The quadrupole moment Θ_zz of NS⁺ from energy bounds alone

NS⁺ has a bond of 1.43 Å, with z pointing from N to S. Ĥ is the Coulomb Hamiltonian of 10 electrons (12 more are frozen) in 8 orbitals: 5σ² 6σ² 7σ² 2π⁴ of Hartree–Fock (RHF) in cc-pVTZ, and the span of their 3 most occupied MP2 natural virtuals. Its rounded integrals define a finite-basis problem, not the continuum one. Energies are in mEh, with totals counted from E(RHF) = −451.622 Eh. The Fock levels are 5σ −1612 (58% on N), 6σ −1115 (66% on S), 7σ −893 (68% on N), 2π −848 (55% on S), 3π −209 (54% on N) and 8σ 221 (62% on S). Percentages are uncertified weights of orbitals on atoms and, below, of vectors in excitations i → a of the RHF determinant (only the largest are listed).

ψ is the lowest of 328 ¹A₁ states (in C₂v), and A is the quadrupole moment Θ_zz, ½Σq(3z² − r²) over all charges q, about the centre of nuclear charge (in ea₀²). Operators are projected on these states. Enclose ⟨A⟩ in ψ from the concavity of the lowest energy of Ĥ + λA, using a sharp floor under the second level and these trial states, found anew at each λ in fixed orbitals: Ritz vectors in the Hartree–Fock determinant's Krylov spaces. Bounds are rounded outwards. Widths are taken from the printed bounds; other table entries, intermediate steps and diagnostics use unrounded values.

As exceptions, the worked example's bounds on ⟨A⟩, its δ, each λ* and ratios quoted in the text come from the printed numbers. The Ritz bound U is rounded up, and Temple's L down.

Shell by shell, RHF gives 21.733 (nuclei and frozen electrons) − 2×0.968 (5σ) − 2×3.177 (6σ) − 2×4.975 (7σ) − 4×0.589 (2π) ≈ 1.1. A's spectrum lies between A₋ = −12.8 and A₊ = 15.4. With ψ as a trial state, the lowest ¹A₁ level of Ĥ + λ(A − 1.1) obeys E₀(λ) ≤ E₀(0) + λ(⟨A⟩ − 1.1). So ⟨A⟩ is enclosed by a Ritz bound U ≥ E₀(0) and Temple's L = E − σ²/(β − E) ≤ E₀(±λ), where E and σ are a trial state's mean energy and spread. β is the second level (at λ = 0, 94% 2π → 3π) rounded down, and is proved by an untimed Cholesky factorization after lifting the lowest state. λ is in mEh per ea₀².

Krylov 4 (4 functions) has U = −143.1. At λ = 20, L = −150.46 − 69.426²/(132 + 150.46) ≈ −167.6, so ⟨A⟩ ≥ 1.1 + (−167.6 + 143.1)/20 ≈ −0.2. At λ = −20, L = −147.67 − 58.358²/(162 + 147.67) ≈ −158.7, so ⟨A⟩ ≤ 1.1 + (−143.1 + 158.7)/20 ≈ 1.9.
λ | E | σ | β | L | ⟨A⟩
−100 | −284.4 | 154 | −287 | none | –
−50 | −176.9 | 81.3 | 109 | −200.1 | ≤ 2.3
−20 | −147.7 | 58.4 | 162 | −158.7 | ≤ 1.9
−10 | −143.9 | 56.6 | 159 | −154.5 | ≤ 2.3
−5 | −143.1 | 57.0 | 157 | −154.0 | ≤ 3.3
0 | −143.1 | 58.2 | 154 | −154.5 | –
5 | −143.8 | 60.1 | 150 | −156.2 | ≥ −1.6
10 | −145.3 | 62.7 | 145 | −158.9 | ≥ −0.5
20 | −150.5 | 69.4 | 132 | −167.6 | ≥ −0.2
50 | −183.6 | 95.7 | 75 | −219.1 | ≥ −0.5
100 | −293.6 | 146 | −87 | −397.3 | ≥ −1.5

Summed over excited states, the uncertified curvature −E₀″(0) is χ = 2×1.60²/464 (41% 2π → 3π) + 2×0.776²/494 (62% 2π² → 3π²) + 2×1.82²/790 (32% 7σ → 8σ) + 2×1.66²/971 (45% 6σ → 8σ) + … ≈ 0.0324. If the uncertainty δ = U − L(0) = 11.4 and χ stayed constant, ±λ would give a width of 2δ/λ + χλ, which is least, 1.7, at λ* = √(22.8/0.0324) ≈ 27. Of the actual 2.1, rounding aside, about 56% comes from the errors of L, 32% from curvature and the rest from the error of U. Upper bounds E cannot replace L: doing so at λ = ±2 would claim [1.001, 1.060], and miss the true 0.986.

For each trial space, trying round λ in a range set by λ*, the excitation gap and A's spread, and with the width in units of 0.149, the distance from RHF's 1.135 to the uncertified true 0.986:
trial | dimension | ms each | δ | λ* | best λ tried | lower | upper | width
RHF | 1 | <0.1 | 1600 | 310 | ±50 | A₋ | A₊ | 190
Krylov 2 | 2 | 0.4 | 170 | 100 | ±50 | −6 | 7 | 87
Krylov 4 | 4 | 0.6 | 11 | 27 | ±20 | −0.2 | 1.9 | 14
Krylov 6 | 6 | 1 | 1.4 | 9.3 | ±10 | 0.65 | 1.27 | 4.2
Krylov 8 | 8 | 1 | 0.19 | 3.4 | ±5 | 0.86 | 1.11 | 1.7
Krylov 12 | 12 | 2 | 0.00051 | 0.18 | ±0.2 | 0.979 | 0.992 | 0.087

From Krylov 4 to Krylov 12, δ shrinks 22000-fold and the width 160-fold. The RHF value, 1.13496, is first excluded by Krylov 8, and Krylov 12 proves that correlation in this space lowers ⟨A⟩ by 0.142 to 0.156 ea₀². ⟨A⟩ is positive, as Krylov 6 is the first to prove. Of the uncertified shift, −0.149, changes of occupation (chiefly 6σ −0.014, 7σ −0.026, 2π −0.161, 3π +0.178 and 8σ +0.032) supply −0.142. The other −0.007 is off-diagonal, A_pq times the density matrix, with its largest terms from 2π–3π (4×1.40×(−0.0181) ≈ −0.10), 6σ–8σ (2×1.80×0.0252 ≈ 0.091) and 5σ–7σ (2×1.42×(−0.00836) ≈ −0.024).

Varying N–S, with new orbitals but λ kept near its best value above, Krylov 12 gives:
N–S | RHF value | β − U | δ | λ | lower | upper
1.20 Å | −0.34 | 425 | 5.8×10⁻⁵ | ±0.1 | −0.3631 | −0.3597
1.43 Å | 1.13 | 299 | 0.00051 | ±0.2 | 0.979 | 0.992
1.70 Å | 3.1 | 200 | 0.015 | ±1 | 2.601 | 2.690
1.90 Å | 4.71 | 155 | 0.29 | ±1 | 3.42 | 4.11
2.30 Å | 8.85 | 85 | 13 | ±1 | −8 | 20

So ⟨A⟩ rises at each step up to 1.90 Å, and it has opposite signs at 1.20 Å and 1.43 Å.